The π population of C6 in coumarin from energy bounds alone

Coumarin, C₉H₆O₂, has the SMILES O=c1ccc2ccccc2o1, whose order numbers its heavy atoms. It is held planar, with these (y, z) in Å: O1 (0.94, 3.69), C2 (0.42, 2.60), C3 (−1.01, 2.34), C4 (−1.50, 1.08), C5 (−0.61, −0.06), C6 (−1.04, −1.40), C7 (−0.12, −2.44), C8 (1.25, −2.15), C9 (1.71, −0.83), C10 (0.77, 0.20), O11 (1.25, 1.48). Hydrogens lie on the outer bisectors, with C–H = 1.09 Å. Ĥ is the Coulomb Hamiltonian of 6 of its 12 valence π electrons (70 electrons in all are frozen) in 8 orbitals: π₄² π₅² π₆² of Hartree–Fock (RHF) in 6-31G, and the 5 virtual π combinations closest to the STO-3G space. Its rounded integrals define a finite-basis problem, not the continuum one. Energies are in mEh, with totals counted from E(RHF) = −493.835 Eh. The Fock levels are π₄ −438 (24% on C4), π₅ −351 (32% on C9), π₆ −328 (19% each on C3 and C5), π₇ 121 (25% on C4), π₈ 201 (29% on C10), π₉ 228 (19% on C9), π₁₀ 340 and π₁₁ 452 (20% on C5). Percentages are uncertified weights of orbitals on atoms and, below, of vectors in excitations i → a of the RHF determinant (only the largest are listed).

ψ is the lowest of 1176 ¹A′ states (in Cs), and A is the π population of C6, the number of electrons in its atomic orbital. Operators are projected on these states. Atomic orbitals are the valence STO-3G functions, projected on all valence π orbitals, inactive ones included, and Löwdin-orthogonalized. Enclose ⟨A⟩ in ψ from the concavity of the lowest energy of Ĥ + λA, using a sharp floor under the second level and these trial states, found anew at each λ in fixed orbitals: configuration interaction truncated by excitation rank. Bounds are rounded outwards. Widths are taken from the printed bounds; other table entries, intermediate steps and diagnostics use unrounded values.

As exceptions, the worked example's bounds on ⟨A⟩, its δ, each λ* and ratios quoted in the text come from the printed numbers. The Ritz bound U is rounded up, and Temple's L down.

Shell by shell, RHF gives 0.3734 (frozen electrons) + 2×0.0047 (π₄) + 2×0.2894 (π₅) + 2×0.0053 (π₆) ≈ 0.972. A's spectrum lies between A₋ = 0.37 and A₊ = 2. With ψ as a trial state, the lowest ¹A′ level of Ĥ + λ(A − 0.97) obeys E₀(λ) ≤ E₀(0) + λ(⟨A⟩ − 0.97). So ⟨A⟩ is enclosed by a Ritz bound U ≥ E₀(0) and Temple's L = E − σ²/(β − E) ≤ E₀(±λ), where E and σ are a trial state's mean energy and spread. β is the second level (at λ = 0, 31% π₆ → π₇) rounded down, and is proved by an untimed Cholesky factorization after lifting the lowest state. λ is in mEh.

CISDT (466 functions) has U = −53.9. At λ = 200, L = −74.85 − 53.228²/(168 + 74.85) ≈ −86.6, so ⟨A⟩ ≥ 0.97 + (−86.6 + 53.9)/200 ≈ 0.80. At λ = −200, L = −80.77 − 53.119²/(154 + 80.77) ≈ −92.8, so ⟨A⟩ ≤ 0.97 + (−53.9 + 92.8)/200 ≈ 1.17.
λ | E | σ | β | L | ⟨A⟩
−1000 | −587.0 | 78.9 | −446 | −631.3 | ≤ 1.55
−500 | −209.3 | 45.4 | −15 | −219.9 | ≤ 1.31
−200 | −80.8 | 53.1 | 154 | −92.8 | ≤ 1.17
−100 | −61.2 | 56.3 | 183 | −74.2 | ≤ 1.18
−50 | −56.1 | 57.0 | 191 | −69.2 | ≤ 1.28
0 | −54.0 | 57.0 | 196 | −67.0 | –
50 | −54.9 | 56.5 | 196 | −67.7 | ≥ 0.69
100 | −58.8 | 55.6 | 191 | −71.2 | ≥ 0.79
200 | −74.9 | 53.2 | 168 | −86.6 | ≥ 0.80
500 | −173.1 | 53.8 | 43 | −186.5 | ≥ 0.70
1000 | −417.0 | 76.7 | −225 | −447.7 | ≥ 0.57

Summed over excited states, the uncertified curvature −E₀″(0) is χ = 2×0.122²/293 (53% π₆ → π₇) + 2×0.179²/337 (28% π₅ → π₇) + 2×0.254²/390 (42% π₅ → π₉) + 2×0.182²/435 (15% π₆ → π₁₀) + … ≈ 0.00120. If the uncertainty δ = U − L(0) = 13.1 and χ stayed constant, ±λ would give a width of 2δ/λ + χλ, which is least, 0.35, at λ* = √(26.2/0.00120) ≈ 150. Of the actual 0.37, rounding aside, about 66% comes from curvature, 28% from the errors of L and the rest from the error of U.

For each trial space, trying round λ in a range set by λ*, the excitation gap and A's spread, and with the width in units of 0.00946, the distance from RHF's 0.97199 to the uncertified true 0.98145:
trial | dimension | ms each | δ | λ* | best λ tried | lower | upper | width
RHF | 1 | <0.1 | 230 | 620 | ±200 | A₋ | A₊ | 170
CISD | 136 | 1 | 18 | 170 | ±200 | 0.74 | 1.24 | 53
CISDT | 466 | 10 | 13 | 150 | ±200 | 0.80 | 1.17 | 39
CISDTQ | 901 | 68 | 0.39 | 25 | ±20 | 0.949 | 1.014 | 6.9
CISDTQ5 | 1126 | 140 | 0.18 | 17 | ±20 | 0.960 | 1.003 | 4.5

From CISDT to CISDTQ5, δ shrinks 72-fold and the width 8.6-fold. Of the uncertified shift, 0.00946, changes of occupation (chiefly π₄ −0.038, π₅ −0.056, π₆ −0.057, π₇ +0.052 and π₈ +0.043) supply −0.00060. The other 0.01006 is off-diagonal, A_pq times the density matrix, with its largest terms from π₇–π₉ (2×0.133×0.0141 ≈ 0.0038), π₅–π₈ (2×0.156×0.00689 ≈ 0.0021) and π₅–π₇ (2×0.178×0.00594 ≈ 0.0021).